Consistent marginals for a spin-(1, 1, ½) Heisenberg strip with three sites, two triangles and two squares per cell

Each cell n ∈ ℤ has spins aₙ, bₙ and cₙ of lengths 1, 1 and ½ (ħ = 1), and

H = Σₙ [0.5 (aₙ·bₙ + aₙ·cₙ + cₙ·aₙ₊₂ + bₙ·bₙ₊₁) + aₙ·bₙ₊₁ + bₙ·aₙ₊₁ + cₙ·cₙ₊₁].

Bound the ground-state energy per cell, e, by requiring a cluster's density matrix to look translation invariant.

Gaps and percentages come from the printed, rounded numbers, unless stated otherwise.

On the consecutive sites a₁, b₁, c₁, a₂, b₂, c₂, a₃ (written a₁…a₃), sharing each term equally among its copies gives

K = (1/4) (a₁·b₁ + a₂·b₂ + a₁·c₁ + a₂·c₂) + (1/2) (c₁·a₃ + b₁·a₂ + b₂·a₃ + b₁·b₂) + a₁·b₂ + c₁·c₂,

whose translates add up to H. The lowest sectors of K begin at −3.894 for total spin 0 (21 multiplets), −4.32304 for 1 (51) and −3.946 for 2 (55). So e ≥ −4.324 (bounds are verified and rounded outwards). Averaged over translations, the true state has the same reduced density matrix (marginal) on a₁…a₂ and a₂…a₃, and minimizing ⟨K⟩ under that condition raises the bound to −4.022. To see what matters, each row below requires one more operator to have the same mean on all its copies in the cluster. Each was picked for its gain and simplicity, from up to 13 tried at that step.

operator | copies' means in the previous optimal density matrix | e ≥ | part of the full gain so far | lost if only this row is dropped (from unrounded values)
bₙ·aₙ₊₁ | −1.93, −1.15 | −4.087 | 78% | 76%
(aₙ·bₙ)² | 1.07, 1.22 | −4.074 | 83% | 1%
aₙ·aₙ₊₁ | −0.01, −0.31 | −4.061 | 87% | 1%
aₙ·bₙ | 0.64, 0.48 | −4.055 | 89% | 3%
{aₙ·aₙ₊₁, aₙ₊₁·cₙ} (anticommutator) | −0.59, −0.90 | −4.047 | 92% | under 0.1%
cₙ·aₙ₊₁ | 0.20, 0.34 | −4.039 | 94% | 5%
aₙ·cₙ | −0.51, −0.59 | −4.030 | 97% | 3%

The multipliers of these conditions add terms that cancel between translates. Rounded, they give the certificate

K′ = 0.3 a₁·b₁ + 0.2 a₂·b₂ + 0.45 a₁·c₁ + 0.05 a₂·c₂ + 0.5 c₁·a₃ + a₁·b₂ + 0.05 b₁·a₂ + 0.95 b₂·a₃ + 0.5 b₁·b₂ + c₁·c₂ − 0.05 (a₁·b₁)² + 0.05 (a₂·b₂)² + 0.05 a₁·a₂ − 0.05 a₂·a₃ − 0.3 c₁·a₂ + 0.3 c₂·a₃.

The multiplier of {aₙ·aₙ₊₁, aₙ₊₁·cₙ} rounds to zero. The lowest sectors of K′ begin at −3.990 for total spin 0, −4.037 for 1 and −4.0442 for 2. So e ≥ −4.045. The last row's −4.030 uses the multipliers before rounding, and the full −4.022 uses all the conditions, in separate certificates.

Matrix-product states of bond dimension χ give e ≤ −3.070 (χ = 2), −3.374 (χ = 4), −3.526 (χ = 8), −3.572 (χ = 16) and −3.592 (χ = 32). The best product state found has −2.750, so the correlation energy is about 0.842. The table's three lower bounds impose no condition, equal means for the terms of H, and equal marginals. The gap from the third to −3.592 is given relative to the correlation energy.

best cluster tried of each length | states | no condition | terms of H | marginals | gap | time
c₁…b₃ | 324 | −4.911 | −4.911 | −4.911 | 157% | 0.2 s
a₁…a₃ | 972 | −4.324 | −4.075 | −4.022 | 51% | 0.4 s
c₁…a₄ | 1944 | −4.155 | −3.980 | −3.930 | 40% | 0.7 s
c₁…b₄ | 5832 | −3.851 | −3.841 | −3.807 | 26% | 5 s

Hence −3.807 ≤ e ≤ −3.592. The lower bound comes from the marginals on c₁…b₄, by a separate certificate that is not printed. On c₁…b₄, operators outside H close 14% of the gap left at −3.841.

uncertified mean (a selection) | optimum on 7 spins | on 9 | trial state
aₙ·bₙ | 0.491 | 0.426 | 0.580
aₙ·cₙ | −0.550 | −0.490 | −0.507
cₙ·aₙ₊₂ | −0.505 | −0.490 | −0.504
aₙ·bₙ₊₁ | −1.455 | −1.421 | −1.329
bₙ·aₙ₊₁ | −1.476 | −1.421 | −1.334
bₙ·bₙ₊₁ | −0.617 | −0.593 | −0.717
cₙ·cₙ₊₁ | −0.499 | −0.391 | −0.355
(aₙ·bₙ)² | 1.098 | 1.121 | 1.068

The optimum has entropy 2.79 bits on a₁…a₃ but 3.72 on a₁…a₂, a drop that no translation-invariant state can have. On c₁…b₄ the drop is 0.64 bits.

With coefficient g on O = aₙ·bₙ₊₁ + bₙ·aₙ₊₁ + cₙ·cₙ₊₁, equal marginals within c₁…a₄ and freshly optimized trial states with χ ≤ 16 give:

g | e ≥ | e ≤ | product state | gap | ⟨O⟩ at the optimum | in the trial state
0.25 | −1.864 | −1.627 | −1.187 | 54% | −0.696 | 0.036
0.5 | −2.381 | −2.126 | −1.642 | 53% | −2.860 | −2.715
1 | −3.930 | −3.572 | −2.750 | 44% | −3.234 | −2.995
1.5 | −5.576 | −5.092 | −3.875 | 40% | −3.336 | −3.075
2 | −7.258 | −6.639 | −5.000 | 38% | −3.387 | −3.110